Freezing one spin at a time: a lower bound for a C₁₄H₁₄ dianion with one hexagon in the Hubbard model

The neutral parent is C₁₄H₁₄, with the SMILES C=CC=C1C(=C)C=CC(=C)C1=CC=C. Its 14 carbons, numbered in that order, have one π orbital each, and the 14 bonds are 1–2–3–4–5–6, 7–8–9–10, 11–12–13–14, 4–11, 5–7 and 9–11. The Hamiltonian is H = −t Σ hᵢⱼ + U Σ nᵢ↑nᵢ↓, where hᵢⱼ = Σσ (c†ᵢσ cⱼσ + h.c.) hops along a bond. Here t = 1 and U = 3, so energies are in units of t.

We bound E₀, the lowest energy of this finite lattice model with 16 π electrons, from below using only 14×14 matrices.

Bounds are rounded outwards (lower ones down, upper ones up), unless marked “about”. Gaps and percentages come from the printed numbers.

The Hückel levels are ±2.366, ±1.686, ±1.582, ±1.347, ±1, ±0.388 and ±0.303, so 16 free electrons close a shell below a gap of 0.085. Minimizing the one-body part and the interaction separately gives about −10.74. From above, the best determinant found, with Sᶻ = 1, gives −3.703 and a matrix-product state of bond dimension 200 gives E₀ ≤ −5.143, a correlation energy of 1.440.

Every multiplet has a state with eight electrons of each spin. Write H = H↑ + H↓, where H↑ has the up spins' one-body terms and half of the interaction. The down electrons don't move in H↑ (a Falicov–Kimball model), so its minimum is found by freezing them on eight atoms, raising those by 1.5, and filling the lowest eight levels. H↓ has the same minimum. There are 3,003 patterns, in 1,519 symmetry classes, and all were bounded in interval arithmetic in 0.1 s. These are the lowest eight and the highest two. A bond is cut if just one of its ends holds a frozen electron.

frozen on | equivalent patterns | bonds cut | moving electrons there | energy ≥
{2, 4, 5, 6, 7, 9, 11, 13} | 2 | 9 | 2.95 | −3.1633
{2, 4, 5, 6, 7, 8, 9, 13} | 2 | 8 | 2.98 | −3.1451
{1, 2, 3, 5, 8, 9, 11, 13} | 2 | 10 | 2.95 | −3.1207
{1, 3, 4, 5, 8, 9, 11, 13} | 2 | 9 | 2.95 | −3.1065
{2, 4, 6, 7, 8, 9, 11, 13} | 2 | 10 | 3.00 | −3.1011
{2, 4, 5, 6, 8, 9, 11, 13} | 2 | 9 | 2.98 | −3.1006
{1, 2, 3, 4, 5, 8, 11, 13} | 2 | 8 | 2.96 | −3.1002
{2, 3, 4, 5, 6, 7, 9, 13} | 2 | 8 | 2.97 | −3.0962
{1, 2, 3, 6, 7, 10, 12, 14} | 2 | 8 | 3.46 | −2.1496
{1, 3, 6, 7, 8, 10, 12, 14} | 1 | 10 | 3.50 | −2.1403

With {2, 4, 5, 6, 7, 9, 11, 13} frozen, the filled levels are −1.394, −1.039, −0.963, −0.409, −0.345, −0.152, 0.211 and 0.928, and the next is 1.599. Before rounding, the filled levels add up to the table's first energy, so E₀ ≥ 2×(−3.1633) = −6.3266. That closes 79% of the distance from −10.74 to the upper bound and leaves 82% of the correlation energy.

Nothing yet makes the frozen and the moving electrons share one density, as the two spins do at Sᶻ = 0 in any multiplet. Adding Σ wᵢ(nᵢ↑ − nᵢ↓) to H↑ and subtracting it from H↓ leaves H unchanged, and keeps the halves mirror images. A moving electron now pays wᵢ and a frozen one −wᵢ. The table gives mean densities per spin and atom for the pattern above, each rounded on its own, and tuned values of w, with w₁ = 0.

equivalent atoms | frozen | moving | trial state | w
1, 14 | 0 | 0.86 | 0.56 | 0
2, 13 | 1 | 0.28 | 0.55 | −0.11
3, 12 | 0 | 0.82 | 0.59 | −0.04
4, 11 | 1 | 0.47 | 0.57 | −0.1
5, 9 | 1 | 0.44 | 0.57 | −0.14
6, 10 | 1/2 | 0.58 | 0.59 | 0.03
7, 8 | 1/2 | 0.55 | 0.57 | −0.08

lowest patterns now | bonds cut | filled levels' sum ≥ | Σw over the pattern | energy ≥
{1, 2, 4, 6, 7, 8, 10, 12} | 10 | −3.2013 | −0.35 | −2.8513
{1, 2, 4, 6, 7, 9, 10, 12} | 11 | −3.2579 | −0.41 | −2.8479
{1, 2, 4, 6, 7, 8, 9, 13} | 10 | −3.4345 | −0.59 | −2.8445
{2, 3, 4, 6, 7, 8, 10, 12} | 9 | −3.2305 | −0.39 | −2.8405
{1, 3, 4, 5, 9, 11, 12, 14} | 8 | −3.3995 | −0.56 | −2.8395
{2, 4, 6, 7, 8, 9, 10, 12} | 10 | −3.3289 | −0.49 | −2.8389

So E₀ ≥ 2×(−2.8513) = −5.7026, and the gap shrinks by 53%, to 39% of the correlation energy. For other U and electron numbers N the same steps give:

U | N | a lowest pattern at w = 0 | bonds cut | E₀ ≥ | with tuned w | E₀ ≤ (determinant)
−4 | 16 | {1, 3, 4, 6, 7, 9, 12, 14} | 13 | −40.853 | −40.641 | −38.138
0.5 | 16 | {2, 4, 5, 6, 7, 8, 9, 13} | 8 | −14.730 | −14.567 | −14.420
2 | 16 | {2, 4, 5, 6, 7, 9, 11, 13} | 9 | −9.412 | −8.947 | −7.803
4 | 16 | {2, 4, 5, 6, 7, 9, 11, 13} | 9 | −3.479 | −2.755 | −0.158
8 | 16 | {2, 4, 5, 6, 7, 9, 11, 12} | 7 | 6.477 | 7.228 | 10.519
16 | 16 | {2, 4, 5, 6, 7, 9, 11, 12} | 7 | 23.710 | 24.362 | 27.538
3 | 14 | {1, 3, 5, 8, 10, 11, 13} | 14 | −10.547 | −10.547 | −8.155
3 | 18 | {2, 3, 4, 5, 7, 8, 9, 11, 13} | 6 | −1.586 | −0.432 | 1.463